Order of two Bloch levels at k = (1/2, 1/2, 0) in a body-centred tetragonal lattice with space group I4̄

A particle in the infinite continuum has H = −∇² + V, with

V = 0.8 C₁ + 0.8 C₂ + 0.5 C₃
C₁ = cos x cos z + cos y cos z
C₂ = cos x sin z − cos y sin z
C₃ = cos(2x + y) sin z − cos(x − 2y) sin z

The coordinates are the phases bᵢ·r of the conventional cell's reciprocal basis, so ∇² = ∂x² + ∂y² + 0.75∂z², with energies in units of ħ²b₁²/2m. Reciprocal vectors G = (h, j, l) have integer entries with h + j + l even, and |G|² = h² + j² + 0.75l².

At Bloch vector k = (1/2, 1/2, 0), sector A is odd under (x, y, z) → (−x, −y, z). Sector B is even under (−x, −y, z). Bound their lowest levels, E_A and E_B, and Δ = E_B − E_A.

Bounds are rounded outwards (lower ones down, upper ones up), and each term in a sum's upper bound is rounded up. Percentages and bounds on Δ come from the printed numbers.

Term by term V ≥ −(0.8×2 + 0.8×2 + 0.5×2) = −4.2, and subdividing the cell proves V ≥ v = −1.75.

Sector A has symmetrized waves of kinetic energy 0.5, 1.25, 1.25, …, of which nine are needed.

function | kinetic energy t | mean square
f₁ = sin(x/2 + y/2) | 0.5 | 1/2
f₂ = sin(x/2 − y/2) sin z | 1.25 | 1/4
f₃ = sin(3x/2 + y/2) sin z | 3.25 | 1/4
f₄ = sin(3x/2 + y/2) cos z | 3.25 | 1/4
f₅ = sin(x/2 + 3y/2) sin z | 3.25 | 1/4
f₆ = sin(x/2 + 3y/2) cos z | 3.25 | 1/4
f₇ = sin(3x/2 − 3y/2) sin z | 5.25 | 1/4
f₈ = sin(x/2 − 5y/2) sin z | 7.25 | 1/4
f₉ = sin(5x/2 + 3y/2) sin z | 9.25 | 1/4

C₁f₁ = (1/2) f₄ + (1/2) f₆
C₂f₁ = −f₂ + (1/2) f₃ − (1/2) f₅
C₃f₁ = −(1/2) f₃ − (1/2) f₇ + (1/2) f₈ + (1/2) f₉
Vf₁ = −0.8 f₂ + 0.15 f₃ + 0.4 f₄ − 0.4 f₅ + 0.4 f₆ − 0.25 f₇ + 0.25 f₈ + 0.25 f₉

So f₁ has energy θ = 0.5, and squared couplings (after normalization) w₂ = 0.8²/2 = 0.32, w₃ = 0.15²/2 = 0.01125, w₄ = 0.4²/2 = 0.08, w₅ = 0.4²/2 = 0.08, w₆ = 0.4²/2 = 0.08, w₇ = 0.25²/2 = 0.03125, w₈ = 0.25²/2 = 0.03125 and w₉ = 0.25²/2 = 0.03125. W = V − v is nonnegative with mean 1.75 in f₁, so Cauchy–Schwarz gives W ≥ |Wf₁⟩⟨Wf₁|/⟨f₁, Wf₁⟩ (Aronszajn). This rank-one term lifts the lowest level of −∇² + v from −1.25 to at least E, for any E between that and the next level, −0.5, at which Σ w/(t + v − E) ≤ 1.75²/(E + 1.25) − 1.75. At E = −0.62 the left side is 0.32/0.12 + 0.25125/2.12 + 0.03125/4.12 + 0.03125/6.12 + 0.03125/8.12 ≤ 2.667 + 0.119 + 0.008 + 0.006 + 0.004 = 2.804 and the right is at least 3.111, so E_A ≥ −0.62. V averages 0 in f₂, so f₁ + u f₂ has energy (0.5 − 0.8 u + 0.625 u²)/(1 + 0.5 u²), and u = 0.76 gives E_A ≤ 0.20.

Sector B starts at t = 0.5, 1.25, 1.25, …, of which nine are needed.

function | t | mean square
g₁ = cos(x/2 + y/2) | 0.5 | 1/2
g₂ = cos(x/2 − y/2) cos z | 1.25 | 1/4
g₃ = cos(3x/2 + y/2) cos z | 3.25 | 1/4
g₄ = cos(3x/2 + y/2) sin z | 3.25 | 1/4
g₅ = cos(x/2 + 3y/2) cos z | 3.25 | 1/4
g₆ = cos(x/2 + 3y/2) sin z | 3.25 | 1/4
g₇ = cos(3x/2 − 3y/2) sin z | 5.25 | 1/4
g₈ = cos(x/2 − 5y/2) sin z | 7.25 | 1/4
g₉ = cos(5x/2 + 3y/2) sin z | 9.25 | 1/4

C₁g₁ = g₂ + (1/2) g₃ + (1/2) g₅
C₂g₁ = (1/2) g₄ − (1/2) g₆
C₃g₁ = (1/2) g₄ − (1/2) g₇ − (1/2) g₈ + (1/2) g₉
Vg₁ = 0.8 g₂ + 0.4 g₃ + 0.65 g₄ + 0.4 g₅ − 0.4 g₆ − 0.25 g₇ − 0.25 g₈ + 0.25 g₉

Here θ = 0.5, and w₂ = 0.8²/2 = 0.32, w₃ = 0.4²/2 = 0.08, w₄ = 0.65²/2 = 0.21125, w₅ = 0.4²/2 = 0.08, w₆ = 0.4²/2 = 0.08, w₇ = 0.25²/2 = 0.03125, w₈ = 0.25²/2 = 0.03125 and w₉ = 0.25²/2 = 0.03125. Now W has mean 1.75, and E = −0.62 lies between −1.25 and −0.5. The sum is 0.32/0.12 + 0.45125/2.12 + 0.03125/4.12 + 0.03125/6.12 + 0.03125/8.12 ≤ 2.667 + 0.213 + 0.008 + 0.006 + 0.004 = 2.898, against 1.75²/0.63 − 1.75 ≥ 3.111, so E_B ≥ −0.62. V averages 0 in g₂, so g₁ + u g₂ has energy (0.5 + 0.8 u + 0.625 u²)/(1 + 0.5 u²), and u = −0.76 gives E_B ≤ 0.20.

So far −0.82 ≤ Δ ≤ 0.82, which leaves the order open. Now let P project on a sector's n functions of least kinetic energy, listed above or not. Ritz's upper bound ignores the rest. Schur's lower bound keeps the couplings to them, but lowers V to −1.75 among them. Aronszajn's lowers W = V + 1.75 ≥ 0 to WP(PWP)⁻¹PW, and also bounds the second level, which Temple's inequality needs.

sector | n | Ritz (upper) | Schur | Aronszajn | Temple | (upper − best lower)/splitting | time
A | 1 | 0.50 | −0.78 | −0.62 | no bound | 1889% | 12 ms
A | 3 | 0.20 | −0.02 | 0.01 | −0.82 | 320% | 33 ms
A | 9 | 0.129 | 0.079 | 0.084 | −0.076 | 76% | 16 ms
A | 20 | 0.107 | 0.095 | 0.095 | 0.024 | 20% | 26 ms
A | 44 | 0.09765 | 0.09686 | 0.09688 | 0.08870 | 1.3% | 51 ms
A | 107 | 0.0969717 | 0.0969668 | 0.0969669 | 0.0968583 | 0.0081% | 0.1 s
A | 240 | 0.09696722 | 0.09696720 | 0.09696719 | 0.09696679 | 3.4×10⁻⁵% | 0.5 s
B | 1 | 0.50 | −0.80 | −0.62 | no bound | 1889% | 18 ms
B | 3 | 0.20 | −0.12 | −0.06 | −1.71 | 438% | 24 ms
B | 9 | 0.072 | 0.018 | 0.024 | −0.186 | 81% | 33 ms
B | 20 | 0.048 | 0.035 | 0.035 | −0.045 | 22% | 30 ms
B | 44 | 0.03843 | 0.03754 | 0.03757 | 0.02755 | 1.5% | 47 ms
B | 107 | 0.0376680 | 0.0376613 | 0.0376614 | 0.0375106 | 0.011% | 0.1 s
B | 240 | 0.03766186 | 0.03766183 | 0.03766183 | 0.03766120 | 5.1×10⁻⁵% | 0.5 s

Hence −0.05930539 ≤ Δ ≤ −0.05930534, and B is lower. Among all the levels at this k (uncertified), E_A is band 2 and E_B is band 1.

First-order perturbation theory gives Δ = 0, missing the splitting. Second order gives 0.5 − 0.32/0.75 − 0.25125/2.75 − 0.03125/4.75 − 0.03125/6.75 − 0.03125/8.75 ≈ −0.0328 for A, which is provably too low, by about 219% of |Δ|. For B it gives 0.5 − 0.32/0.75 − 0.45125/2.75 − 0.03125/4.75 − 0.03125/6.75 − 0.03125/8.75 ≈ −0.1055, which is provably too low, by about 241% of |Δ|.

Against E_B ≈ 0.0377, at n = 9 the Ritz value, 0.0717, is 0.0340 too high and the Schur bound, 0.0181, is 0.0196 too low. The omitted part of the state has mean kinetic energy 5.3 and mean potential −0.1 (uncertified), where the bound assumes −1.75. Giving every omitted function the least of their kinetic energies, 3.5, makes the Schur bound −0.0428, which multiplies its error by 4.1. Using the floor −4.2 instead makes the Schur bound −0.8526, which multiplies its error by 45.